An acceptor in a spherical valence band

The Luttinger parameters are γ₁ = 1 and γ₂ = γ₃ = 0.1. With spin-3/2 matrices J, in effective atomic units, H = 0.625p² − 0.1(p·J)² − 1/r. Enclose E, the second level with total angular momentum F = 5/2 and even parity, in the 3D continuum.

Bounds are rounded outwards (lower ones down, upper ones up), and each ε up to which W ≥ 0 is proved is rounded down. Gaps and percentages come from the printed numbers.

The bands' inverse masses are 0.8 and 1.2. The kinetic energy is ½p·Gp for a 12×12 matrix G, whose symmetric choice has eigenvalues 0.6 (×4), 1.1 (×6) and 1.5 (×2). The momenta commute, so 0.2iε_abc J_c can be added to G_ab for free, which makes them 0.8 (×10) and 2 (×2).

The kinetic energy is at least 0.4p², and the sector's second Coulomb level has n = 4, so E ≥ −1/(2·0.8·4²) ≥ −0.03907.

To prove E ≥ ε, show that H − ε has at most one negative eigenvalue. For a share t of the kinetic energy, write H − ε = [t(p² + λ²)/2 − 1/r] + W. The bracket is diagonal in the Sturmians, which are Coulomb functions with the common exponent λ and ⟨1/r⟩ = 1. Its entries are tλn − 1, with n = radial nodes + ℓ + 1, so only the first few are negative. W is a sum of squares ‖Xψ‖². Projecting each Xψ on a few Sturmians can only lower it, and leaves a finite matrix (Bazley–Fox).

Take t = 0.79, λ = 0.31 and ε = −0.03796, so that W = ½p·(G − 0.79)p + 0.0000005. Drop the last term, which is positive. Let c₁ to c₈ be ψ's coefficients on (nℓ) = 3d, 4d, 5d, 5g, 6d, 6g, 7d, 7g. The bracket is nonnegative on all others, and on these it gives
  −0.2653c₁² − 0.0204c₂² + 0.2245c₃² + 0.2245c₄² + 0.4694c₅² + 0.4694c₆² + 0.7143c₇² + 0.7143c₈².
Projected on n ≤ 6, the term in p·(G − t)p adds
  0.03098(c₁ + 0.3857c₂ − 0.06033c₃ + 2.675c₄ − 0.1182c₅ + 1.015c₆ − 0.05911c₇ + 0.3967c₈)²
  + 0.03441(c₂ + 0.4094c₃ − 0.1422c₄ − 0.3065c₅ + 2.632c₆ − 0.1533c₇ + 1.029c₈)²
  + 0.03188(c₃ − (20√6/141)c₄ + 0.05082c₅ − 0.02735c₆ − 0.3744c₇ + 2.513c₈)²
  + 0.04697(c₄ + 0.2897c₆ − 0.01133c₈)²
  + 0.003886(c₅ − (8√10/47)c₆ + (2/3)c₇ − (8√55/47)c₈)²
  + 0.04768(c₆ + (√22/11)c₈)²
  + 0.001550(c₇)²
  + 0.03872(c₈)².
The sum has the diagonal −0.234, 0.0186, 0.262, 0.498, 0.477, 0.792, 0.723, 1.01. Eliminating c₈ down to c₁ gives the pivots 1.01, 0.721, 0.776, 0.476, 0.488, 0.252, 0.0038, −0.255. With only one negative pivot, E ≥ −0.03796.

Now every square is projected on n ≤ N + 1. The upper bound is Rayleigh–Ritz's on n ≤ N, with its own λ, and both are checked in interval arithmetic.
N | functions | λ | t | lower | upper | gap/binding | seconds, given λ
4 | 2 | 0.3 | 0.798 | −0.03785 | −0.0364 | 0.039 | 0.08
5 | 4 | 0.3 | 0.798 | −0.03767 | −0.03668 | 0.026 | 0.09
7 | 8 | 0.3 | 0.798 | −0.037578 | −0.037515 | 0.0017 | 0.1
9 | 12 | 0.3 | 0.798 | −0.0375651 | −0.0375593 | 1.5e-4 | 0.09
12 | 18 | 0.5 | 0.3 | −0.03756162 | −0.03756111 | 1.4e-5 | 0.09
16 | 26 | 0.6 | 0.2 | −0.037561241 | −0.037561210 | 8.3e-7 | 0.1
The binding energy obeys 0.037561210 ≤ −E ≤ 0.037561241, and relative gaps use its lower end. The earlier lower bounds fall short of the best upper one by 4.0% (heaviest mass) and 1.1% (the worked projection).

At N = 12 and λ = 0.5, a small t leaves more Sturmians with tλn < 1, and a large t makes W ≥ 0 fail sooner:
t | 1/(tλ) | W ≥ 0 is proved up to ε = | lower
0.03 | 66.7 | −0.00375 | none found
0.07 | 28.6 | −0.00875 | none found
0.2 | 10.0 | −0.02500 | −0.03756182
0.3 | 6.67 | −0.03750 | −0.03756162
0.54 | 3.70 | −0.06750 | −0.0676

The best Ritz function's moments (uncertified) are ⟨1/r⟩ ≈ 0.0751, ⟨r⟩ ≈ 17.4 and ⟨p²⟩ ≈ 0.0918. The weights of ℓ = 2 and 4 are 0.9837 and 0.0163.

Other levels, bounded the same way:
sector | level | lower | upper | level − E ≥ | ≤
F = 3/2, even | 1 | −0.518721 | −0.518710 | −0.481160 | −0.481148
F = 3/2, odd | 1 | −0.151201 | −0.151198 | −0.113640 | −0.113636
F = 5/2, odd | 1 | −0.125687 | −0.125683 | −0.088126 | −0.088121
F = 5/2, even | 1 | −0.066450 | −0.066444 | −0.028889 | −0.028882

Varying a factor on γ₂ and γ₃:
factor | binding at least | at most
0.3 | 0.032749 | 0.032751
0.6 | 0.034573 | 0.034575
0.9 | 0.036749 | 0.036750
1 | 0.037561 | 0.037562